Order of two Bloch levels at Γ in an orthorhombic lattice with space group Pnn2

A particle in the infinite continuum has H = −∇² + V, with

V = 0.3 C₁ − 0.3 C₂ − 0.3 C₃ − 0.2 C₄
C₁ = cos x cos y
C₂ = cos y sin z
C₃ = cos x cos z
C₄ = sin x sin y cos z

The coordinates are the phases bᵢ·r of the cell's reciprocal basis, so ∇² = ∂x² + 0.75∂y² + 1.25∂z², with energies in units of ħ²b₁²/2m. Reciprocal vectors G = (h, j, l) have integer entries, and |G|² = h² + 0.75j² + 1.25l².

At Bloch vector k = (0, 0, 0), sector A is even under (x, y, z) → (−x, −y, z), and odd under (−x + π, y + π, z + π). Sector B is even under (x + π, −y + π, z + π), and odd under (−x + π, y + π, z + π). Bound their lowest levels, E_A and E_B, and Δ = E_B − E_A.

Bounds are rounded outwards (lower ones down, upper ones up). Percentages, and bounds on Δ for this V, come from the printed numbers.

Term by term V ≥ −(0.3×1 + 0.3×1 + 0.3×1 + 0.2×1) = −1.1, and subdividing the cell proves V ≥ v = −0.725.

Sector A has symmetrized waves of kinetic energy 0.75, 1, 1.25, …, of which twelve are needed.

function | kinetic energy t | mean square
f₁ = cos y | 0.75 | 1/2
f₂ = cos x | 1 | 1/2
f₃ = cos z | 1.25 | 1/2
f₄ = sin z | 1.25 | 1/2
f₅ = cos x cos y cos z | 3 | 1/8
f₆ = cos x cos y sin z | 3 | 1/8
f₇ = cos x cos 2y | 4 | 1/4
f₈ = cos 2y sin z | 4.25 | 1/4
f₉ = cos 2x cos y | 4.75 | 1/4
f₁₀ = cos 2x cos z | 5.25 | 1/4
f₁₁ = sin x sin 2y cos z | 5.25 | 1/8
f₁₂ = sin 2x sin y cos z | 6 | 1/8

C₁f₁ = (1/2) f₂ + (1/2) f₇
C₂f₁ = (1/2) f₄ + (1/2) f₈
C₃f₁ = f₅
C₄f₁ = (1/2) f₁₁
Vf₁ = 0.15 f₂ − 0.15 f₄ − 0.3 f₅ + 0.15 f₇ − 0.15 f₈ − 0.1 f₁₁
C₁f₂ = (1/2) f₁ + (1/2) f₉
C₂f₂ = f₆
C₃f₂ = (1/2) f₃ + (1/2) f₁₀
C₄f₂ = (1/2) f₁₂
Vf₂ = 0.15 f₁ − 0.15 f₃ − 0.3 f₆ + 0.15 f₉ − 0.15 f₁₀ − 0.1 f₁₂

So f₁ has energy θ = 0.75, and squared couplings (after normalization) w₂ = 0.15² = 0.0225, w₄ = 0.15² = 0.0225, w₅ = 0.3²/4 = 0.0225, w₇ = 0.15²/2 = 0.01125, w₈ = 0.15²/2 = 0.01125 and w₁₁ = 0.1²/4 = 0.0025. Orthogonal to f₁ and f₂, H ≥ t + v ≥ 1.25 − 0.725 = 0.525. So E = 0.427 is a lower bound if the Schur complement of H − E on f₁ and f₂ is nonnegative. Each other function lowers that by at most the product of its couplings over t + v − E, which leaves 1/2 × [[a, b], [b, c]], with
a = 0.323 − 0.0225/0.098 − 0.0225/1.848 − 0.01125/2.848 − 0.01125/3.098 − 0.0025/4.098 ≥ 0.073
c = 0.573 − 0.0225/0.098 − 0.0225/1.848 − 0.01125/3.598 − 0.01125/4.098 − 0.0025/4.848 ≥ 0.3248
b = 0.15
As a > 0 and ac ≥ b², E_A ≥ 0.427. From above, f₁ + u f₂ has energy (0.75 + 0.3 u + u²)/(1 + u²), and u = −0.47 gives E_A ≤ 0.680.

Sector B starts at t = 0.75, 1.75, 2.25, …, of which 16 are needed.

function | t | mean square
g₁ = sin y | 0.75 | 1/2
g₂ = sin x cos z | 2.25 | 1/4
g₃ = cos x sin y cos z | 3 | 1/8
g₄ = sin 2x | 4 | 1/2
g₅ = cos x sin 2y | 4 | 1/4
g₆ = sin 2y sin z | 4.25 | 1/4
g₇ = sin 2y cos z | 4.25 | 1/4
g₈ = cos 2x sin y | 4.75 | 1/4
g₉ = sin x cos 2y cos z | 5.25 | 1/8
g₁₀ = sin y cos 2z | 5.75 | 1/4
g₁₁ = sin 2x cos 2y | 7 | 1/4
g₁₂ = cos 2x sin 2y cos z | 8.25 | 1/8
g₁₃ = sin 2x cos 2z | 9 | 1/4
g₁₄ = cos x sin 2y sin 2z | 9 | 1/8
g₁₅ = cos 2x sin y cos 2z | 9.75 | 1/8
g₁₆ = sin 2x cos 2y cos 2z | 12 | 1/8

C₁g₁ = (1/2) g₅
C₂g₁ = (1/2) g₆
C₃g₁ = g₃
C₄g₁ = (1/2) g₂ − (1/2) g₉
Vg₁ = −0.1 g₂ − 0.3 g₃ + 0.15 g₅ − 0.15 g₆ + 0.1 g₉
C₁g₃ = (1/4) g₇ + (1/4) g₁₂
C₂g₃ = (1/4) g₁₄
C₃g₃ = (1/4) g₁ + (1/4) g₈ + (1/4) g₁₀ + (1/4) g₁₅
C₄g₃ = (1/8) g₄ − (1/8) g₁₁ + (1/8) g₁₃ − (1/8) g₁₆
Vg₃ = −0.075 g₁ − 0.025 g₄ + 0.075 g₇ − 0.075 g₈ − 0.075 g₁₀ + 0.025 g₁₁ + 0.075 g₁₂ − 0.025 g₁₃ − 0.075 g₁₄ − 0.075 g₁₅ + 0.025 g₁₆

Here θ = 0.75, and w₂ = 0.1²/2 = 0.005, w₃ = 0.3²/4 = 0.0225, w₅ = 0.15²/2 = 0.01125, w₆ = 0.15²/2 = 0.01125 and w₉ = 0.1²/4 = 0.0025. Keeping g₁ and g₃, with E = 0.7247 below 1.75 − 0.725:
a = 0.0253 − 0.005/0.8003 − 0.01125/2.5503 − 0.01125/2.8003 − 0.0025/3.8003 ≥ 0.00996
c = 0.568825 − 0.000625/2.5503 − 0.0028125/2.8003 − 0.0028125/3.3003 − 0.0028125/4.3003 − 0.0003125/5.5503 − (9/6400)/6.8003 − (11/6400)/7.5503 − (9/6400)/8.3003 − (1/6400)/10.5503 ≥ 0.56539
b = −0.075
As a > 0 and ac ≥ b², E_B ≥ 0.7247. From above, g₁ + u g₃ has energy (0.75 − 0.15 u + 0.75 u²)/(1 + 0.25 u²), and u = 0.13 gives E_B ≤ 0.7401.

So far 0.0447 ≤ Δ ≤ 0.3131, which already puts A lower. Now let P project on a sector's n functions of least kinetic energy, listed above or not. Ritz's upper bound ignores the rest. Schur's lower bound keeps the couplings to them, but lowers V to −0.725 among them. Aronszajn's lowers W = V + 0.725 ≥ 0 to WP(PWP)⁻¹PW, and also bounds the second level, which Temple's inequality needs.

sector | n | Ritz (upper) | Schur | Aronszajn | Temple | (upper − best lower)/splitting | time
A | 1 | 0.75 | 0.22 | 0.25 | no bound | 466% | 4 ms
A | 4 | 0.643 | 0.615 | 0.617 | 0.466 | 24% | 4 ms
A | 10 | 0.6243 | 0.6217 | 0.6218 | 0.5968 | 2.3% | 4 ms
A | 24 | 0.622153 | 0.622113 | 0.622114 | 0.621301 | 0.036% | 6 ms
A | 53 | 0.62211667 | 0.62211646 | 0.62211646 | 0.62210931 | 0.00020% | 10 ms
B | 1 | 0.750 | 0.720 | 0.721 | 0.559 | 27% | 4 ms
B | 4 | 0.747 | 0.723 | 0.723 | 0.696 | 22% | 4 ms
B | 10 | 0.73009 | 0.72934 | 0.72934 | 0.72702 | 0.70% | 5 ms
B | 22 | 0.729493 | 0.729458 | 0.729458 | 0.729228 | 0.033% | 6 ms
B | 49 | 0.72946122 | 0.72946118 | 0.72946118 | 0.72946075 | 3.7×10⁻⁵% | 9 ms

Hence 0.10734451 ≤ Δ ≤ 0.10734476, and A is lower. Among all the levels at this k (uncertified), E_A is band 2 and E_B is band 3.

First-order perturbation theory gives Δ = 0, missing the splitting. Second order gives 0.75 − 0.0225/0.25 − 0.0225/0.5 − 0.0225/2.25 − 0.01125/3.25 − 0.01125/3.5 − 0.0025/4.5 ≈ 0.597769 for A, which is provably too low, by about 23% of |Δ|. For B it gives 0.75 − 0.005/1.5 − 0.0225/2.25 − 0.01125/3.25 − 0.01125/3.5 − 0.0025/4.5 ≈ 0.729435, which is provably too low, by about 0.024% of |Δ|.

By Hellmann–Feynman, ⟨C⟩ is a level's slope in that term's amplitude. Every term has mean 0 in f₁ and g₁. The means in the converged states are uncertified, and the last column is proved.

term | mean in state A | in state B | Δ without the term
C₁ | −0.40 | −0.02 | [0.0374, 0.0375]
C₂ | 0.23 | 0.02 | [0.0750, 0.0751]
C₃ | 0.11 | 0.07 | [0.101, 0.102]
C₄ | 0.01 | 0.04 | [0.110, 0.111]